Lattice gas on the breathing pyrochlore lattice, with V₁, V₂ and V₃

The infinite breathing pyrochlore lattice has sites (0,0,0), (2,2,0), (2,0,2), (0,2,2), repeated with periods (5,5,0), (5,0,5) and (0,5,5), with metric R² = x² + y² + z². Each site has an occupation n = 0 or 1, and H = Σ V nᵢnⱼ, counting each pair once, with couplings labelled by symmetry class.

class | R² | example | pairs per site
1 | 8 | (0,0,0) to (2,2,0) | 3/2
2 | 18 | (−3,−3,0) to (0,0,0) | 3/2
3 | 38 | (0,0,0) to (5,−3,2) | 6

Bound the least energy per site E₀ at each density θ from 0 to 1/2, for (V₁, V₂, V₃) = (20, −15, 3), (5, 2, −2) and (4, 2, 1).

With spatial averages θ = ⟨n⟩ and P = ⟨nᵢnⱼ⟩, the energy per site is E = (3/2)V₁P₁ + (3/2)V₂P₂ + 6V₃P₃. An inequality that holds in every state of a small cluster can be averaged over all the cluster's symmetry images. That makes it a linear constraint on these moments in any configuration, periodic or not. Below, a, b, c, … are the values on a cluster's sites, in order, and brackets give the classes of their pairs. Coexisting domains of two structures attain the chord between their points (θ, E). Kanamori's method proves a chord to be E₀ by writing E minus the chord as a sum of nonnegative terms.

For (20, −15, 3), E = 30P₁ − (45/2)P₂ + 18P₃. A search of periodic cells suggests these structures, with moments (θ, P₁, P₂, P₃):
I: the empty lattice; (0, 0, 0, 0); E = 0
II: particles only at (0,−3,−3), (−3,0,−3), (−3,−3,0), (0,0,0), with periods (10,0,0), (0,10,0), (0,0,10) (16-site cell, space group P-43m); (1/4, 0, 1/4, 0); E = −45/8
III: particles only where y ≡ 0, 7 mod 10 (8-site cell, space group P-4m2); (1/2, 1/6, 1/2, 1/6); E = −13/4

On the pair a (−3,−3,0), b (0,0,0) [in class 2], L₁ = ⟨a(1−b)⟩ = θ − P₂ ≥ 0.
Chord I–II is exact, as E + (45/2)θ = (45/2)L₁ + 30P₁ + 18P₃ ≥ 0.
On the triangle a (−3,−3,0), b (0,0,0), c (2,0,2) [bc in class 1; ab in 2; ac in 3], the integer N = a−b+c has ⟨N⟩ = θ and ⟨N²⟩ = 3θ − 2P₁ − 2P₂ + 2P₃, so N(N−1) ≥ 0 gives L₂ = θ − P₁ − P₂ + P₃ ≥ 0.
On the regular tetrahedron a (0,0,0), b (2,2,0), c (2,0,2), d (0,2,2) [all pairs in class 1], N = a+b+c+d has ⟨N⟩ = 4θ and ⟨N²⟩ = 4θ + 12P₁, so (N−1)(N−2) ≥ 0 gives L₃ = 1 − 4θ + 6P₁ ≥ 0.
Chord II–III is exact, as E − ((19/2)θ − 8) = (9/2)L₁ + 18L₂ + 8L₃ ≥ 0.

So at chemical potential μ the ground state has θ = 1/4 for −45/2 < μ < 19/2. A linear program at fixed θ also bounds E₀, starting from the range that the one-site moment leaves each term alone (Fréchet's inequalities). The table gives its bound at the θ of II and III as larger clusters are admitted, and the worst gap there, relative to the 77/8 by which III beats a random arrangement with the same θ, which has E = 51/8.

θ | 1/4 | 1/2 | gap
each term alone (Fréchet) | −45/8 | −45/4 | 83%
plus L on ≤ 3 sites | −45/8 | −45/4 | 83%
plus L on ≤ 4 sites | −45/8 | −13/4 | 0

For (5, 2, −2), E = (15/2)P₁ + 3P₂ − 12P₃. The candidates are:
I: θ = 0, E = 0
IV: particles only at (5,2,−3), (0,0,0), (−3,5,2), (2,−3,5), with periods (10,0,0), (0,10,0), (0,0,10) (16-site cell, space group P2₁3); (1/4, 0, 0, 1/8); E = −3/2
V: particles only where 2x + y ≡ 0, 6, 7, 9 mod 10 (8-site cell, space group C222₁); (1/2, 1/6, 1/6, 1/3); E = −9/4

On (0,0,0), (2,2,0), (5,−3,2) [ab in 1; ac, bc in 3], (a+b−c)(a+b−c−1) ≥ 0 gives L₄ = θ + P₁ − 2P₃ ≥ 0.
Chord I–IV is exact, as E + 6θ = 6L₄ + (3/2)P₁ + 3P₂ ≥ 0.
On (−5,2,−3), (−3,−3,0), (0,0,0) [bc in 2; ab, ac in 3], (b+c−a)(b+c−a−1) ≥ 0 gives L₅ = θ + P₂ − 2P₃ ≥ 0.
Chord IV–V is exact, as E − (−3θ − 3/4) = (3/4)L₃ + 3L₄ + 3L₅ ≥ 0.
So θ = 1/4 for −6 < μ < −3. At θ = 1/2 the linear program's bound, with Fréchet's inequalities always kept, drops from −9/4 to −3 without L₃, −13/4 without L₄ and −11/4 without L₅. No other single L matters there.

For (4, 2, 1), E = 6P₁ + 3P₂ + 6P₃. The candidates are:
I: θ = 0, E = 0
VI: particles only where x + y ≡ 4 mod 5 (4-site cell, space group R3m); (1/4, 0, 0, 0); E = 0
VII: particles only where y ≡ 2 mod 5 (4-site cell, space group Imm2); (1/2, 1/6, 1/6, 1/6); E = 5/2

Chord I–VI is exact, as E = 6P₁ + 3P₂ + 6P₃ ≥ 0.
On the tetrahedron a (−3,−3,0), b (0,0,0), c (2,0,2), d (0,2,2) [bc, bd, cd in 1; ab in 2; ac, ad in 3], N = a+b+c+d has ⟨N⟩ = 4θ and ⟨N²⟩ = 4θ + 6P₁ + 2P₂ + 4P₃, so (N−1)(N−2) ≥ 0 gives L₆ = 1 − 4θ + 3P₁ + P₂ + 2P₃ ≥ 0.
On a (2,−3,−5), b (5,0,−5), c (2,−5,−3), d (0,−3,−3), e (7,0,−3), f (5,2,−3), g (5,−5,0), k (7,−3,0), l (0,0,0), m (10,0,0), o (2,2,0), p (5,5,0), r (5,−3,2), s (2,0,2), t (5,0,5), add these lines, whose means follow the arrows:
  −4(m + p + t) − 6(a + b + c + d + g + l) − 15(e + f + k + o + r + s) → −138θ
  8(ef + kr + os) + 4(be + bf + gk + gr + lo + ls) + 2(ac + ad + cd) → 54P₁
  4(ek + em + fo + fp + km + op + rs + rt + st) + 2(ab + cg + dl) → 42P₂
  5(eo + ep + er + fk + fm + fs + ks + kt + mr + or + ot + ps) + 4(ae + af + ck + cr + do + ds) + 2(ag + al + bc + bd + bk + bo + cl + dg + eg + fl + gs + lr) → 108P₃
  2(es + fr + ko) − 2(mp + mt + pt) → 0, in a further class 4, with R² = 50
Over 2¹⁵ states the least sum is −36, so L₇ = 6 − 23θ + 9P₁ + 7P₂ + 18P₃ ≥ 0.
On a (−5,0,−5), b (−3,2,−5), c (0,−3,−3), d (−3,0,−3), e (−5,2,−3), f (−8,5,−3), g (−3,−3,0), k (0,0,0), l (−8,2,0), m (2,2,0), o (−5,5,0), p (−3,7,0), r (2,0,2), s (0,2,2), t (−3,5,2), u (−5,7,2), v (−3,2,5), w (0,5,5), add:
  −4(b + g + l + m + p + v) − 6(a + c + d + e + f + k + o + r + s + t + u + w) → −96θ
  3(ad + ae + kr + ou + rs + tu) + 2(ab + bd + be + de + km + ks + mr + ms + op + ot + pt + pu) → 42P₁
  3(cd + ck + ef + fo + sw + tw) + 2(cg + dg + dk + el + eo + fl + gk + lo + st + sv + tv + vw) → 42P₂
  3(ac + af + cr + fu + rw + uw) + 2(ag + al + bc + bf + cm + fp + gr + lu + mw + pw + rv + uv) + bk + bo + dl + dm + do + ds + eg + ek + ep + et + gs + kt + kv + lt + mt + os + ov + ps → 60P₃
Over 2¹⁸ states the least sum is −24, so L₈ = 4 − 16θ + 7P₁ + 7P₂ + 10P₃ ≥ 0.
On the sites of L₈, add:
  −4(a + c + f + r + u + w) − 6(b + g + l + m + p + v) − 14(d + e + k + o + s + t) → −144θ
  4(bd + be + de + km + ks + ms + op + ot + pt) + 2(ab + ad + ae + kr + mr + ou + pu + rs + tu) → 54P₁
  4(dg + dk + el + eo + gk + lo + st + sv + tv) + 2(cd + cg + ck + ef + fl + fo + sw + tw + vw) → 54P₂
  8(do + ds + ek + et + kt + os) + 3(bk + bo + dl + dm + eg + ep + gs + kv + lt + mt + ov + ps) + 2(ac + af + ag + al + bc + bf + cm + cr + fp + fu + gr + lu + mw + pw + rv + rw + uv + uw) → 120P₃
Over 2¹⁸ states the least sum is −36, so L₉ = 6 − 24θ + 9P₁ + 9P₂ + 20P₃ ≥ 0.
Chord VI–VII is not proved: E − (10θ − 217/86) = (121/86)L₆ + (4/43)L₇ + (9/86)L₈ + (1/43)L₉ ≥ 0 falls 1/43 short, at moments (17/43, 9/86, 11/86, 3/43) for which no structure was found.
At θ = 1/2 the linear program's bound drops from 129/52 to 69/28 without L₆, 123/50 without L₇ and 17/7 without L₈. No other single L matters there.

The searches whose results were kept took 2 s.